Delsarte–Yudin bounds for 82 particles on the sphere S⁶ with the Riesz repulsion 1/r⁵

N = 82 classical particles lie on the unit sphere in ℝ⁷, and r is the chord between two. The energy E sums 1/r⁵ over all 3321 pairs, and E₀ is its minimum.

Bounds are rounded outwards (lower ones down, upper ones up). Gaps come from the printed bounds, and shares of the gap are rounded so that they add up.

With t = x·y = 1 − r²/2, a pair has f(t) = 1/(2 − 2t)^(5/2). The zonal polynomials of S⁶ are P₁ = t, P₂ = (7t² − 1)/6, P₃ = (3t³ − t)/2, P₄ = (33t⁴ − 18t² + 1)/16, P₅ = (143t⁵ − 110t³ + 15t)/48, P₆ = (143t⁶ − 143t⁴ + 33t² − 1)/32, … By the addition theorem, each structure factor S_k = 1 + (1/41) Σ_pairs P_k(t) is a sum of squares. For h = Σ c_k P_k,
E = 3362 c₀ − 41 h(1) + Σ_pairs (f − h) + 41 Σ_(k≥1) c_k S_k,
so E₀ ≥ 3362 c₀ − 41 h(1) if h ≤ f and c₁, c₂, … ≥ 0.

Where should h touch f? The uniform moments are ⟨t^j⟩ = 0, 1/7, 0, 1/21, 0, 5/231, … If S₁ to S_m vanished, a particle's 81 partners would have Σ t^j = 82⟨t^j⟩ − 1 = −1, 75/7, −1, 61/21, −1, 179/231, … up to j = m. Rule m, the Gauss or Radau quadrature for these sums, puts w partners at each root t of a polynomial. As f's derivatives are nonnegative, its Hermite interpolant there is an h ≤ f. Each has c_k ≥ 0, and proves E₀ ≥ 41 Σ w f. The last column is the rule's own 1 + Σ w P_(m+1)(t), which no real configuration can make negative. All entries are calculated from the unrounded t and w.
m | polynomial | t (w) | f(t) | lower bound | S_(m+1)
1 | 81t + 1 | −0.012 (81) | 0.1714 | 569 | −12
2 | (t + 1)(140t − 17) | −1 (9.66), 0.121 (71.34) | 0.03125, 0.2443 | 727 | −13
3 | 259t² + 21t − 34 | −0.405 (37.37), 0.324 (43.63) | 0.07553, 0.4706 | 957 | −2.9
4 | (t + 1)(153t² − 13t − 17) | −1 (1.85), −0.294 (43.32), 0.379 (35.83) | 0.03125, 0.09289, 0.5806 | 1020.2 | −2.0
5 | 141t³ + 63t² − 33t − 7 | −0.683 (9.12), −0.176 (41.48), 0.412 (30.4) | 0.04810, 0.1178, 0.6681 | 1051.0 | 1.4
At m = 6, the rule has a root outside (−1, 1). Rule 5 has S₇ = 3.0, S₈ = 0.62, S₉ = −0.35, S₁₀ = 1.3, S₁₁ = 1.4.

For an explicit h of degree 5, round the nodes to −0.7, −0.7, −0.2, −0.2, 0.4, 0.4 (doubled where h is tangent). Calculated unrounded and shown to 4 decimals, f's divided differences are
order 0: 0.0469, 0.0469, 0.1121, 0.1121, 0.6339, 0.6339
order 1: 0.069, 0.1303, 0.2335, 0.8698, 2.6414
order 2: 0.1226, 0.2063, 1.0605, 2.9527
order 3: 0.1674, 0.7765, 3.1536
order 4: 0.5537, 2.161
order 5: 1.4611
h = 0.0469 + 0.069(t + 0.7) + 0.1226(t + 0.7)² + 0.1674(t + 0.7)²(t + 0.2) + 0.5537(t + 0.7)²(t + 0.2)² + 1.4611(t + 0.7)²(t + 0.2)²(t − 0.4)
= 0.1711 + 0.3905t + 0.7252t² + 1.7048t³ + 2.5993t⁴ + 1.4611t⁵
= 0.3985 + 1.1801 P₁ + 1.8369 P₂ + 1.8858 P₃ + 1.2603 P₄ + 0.4904 P₅.
Here f − h = (t + 0.7)²(t + 0.2)²(t − 0.4)² f⁽⁶⁾(ξ)/720 ≥ 0, h(1) = 7.052 and E₀ ≥ 1050.

Rule 5 violates S₉ ≥ 0. Linear programs go further, with h ≤ f proved in interval arithmetic.
degree | k > 5 held at S_k ≈ 0 | nearest shells t (w) with w ≥ 0.01, uncertified | lower bound | next S_k ≤ −0.002 (k ≤ 20) | seconds
9 | 9 | −0.388 (9.19), −0.14 (35.21), 0.416 (29.8) | 1052.7 | – | 0.04

The best of 1000 numerical descents has, numerically, 16 kinds of site, with t from −1 to 0.592. Its verified energy gives 1052.7 ≤ E₀ ≤ 1065.4. Relative to the upper bound, the gap is 47% at degree 1, 32% at 2, 10% at 3, 4.2% at 4, 1.4% at 5 and 1.2% at 9.

Of the remaining gap of 12.7, Σ (f − h) supplies 48.6% (all shares are uncertified, and from unrounded values). Here the trial's pairs are assigned to the relaxed optimum's nearest shell in t:
r | partners, relaxed | partners, trial | share of gap
1.081 | 29.8 | 29.37 | 31.3%
1.510 | 35.2 | 33.51 | 2.5%
1.666 | 9.19 | 12.05 | 0.4%
1.853 | 6.80 | 6.07 | 14.4%
The S_k supply 51.4%. Forbidding P_k at degree 9 adds the last column to the relative gap. A 0 means zero within the solvers' tolerance.
k | c_k | relaxed S_k | trial S_k | share of gap | loss
1 | 1.22 | 0 | 0.00025 | 0.1% | 79%
2 | 1.92 | 0 | 0.0024 | 1.5% | 43%
3 | 2.04 | 0 | 0.0070 | 4.7% | 28%
4 | 1.41 | 0 | 0.056 | 26.0% | 8.4%
5 | 0.630 | 0 | 0.073 | 15.1% | 2.7%
6 | 0 | 1.5 | 1.6 | 0% | 0
7 | 0 | 2.7 | 2.2 | 0% | 0
8 | 0 | 0.65 | 0.97 | 0% | 0
9 | 0.132 | 0 | 0.093 | 4.0% | 0.17%

No slack term can exceed the gap, so a ground state has every r ≥ 0.56 (by interval bounds on the last f − h; the trial's least is 0.904) and S₁ ≤ 12.7/(41c₁) ≤ 0.26, or |Σx| ≤ 4.7.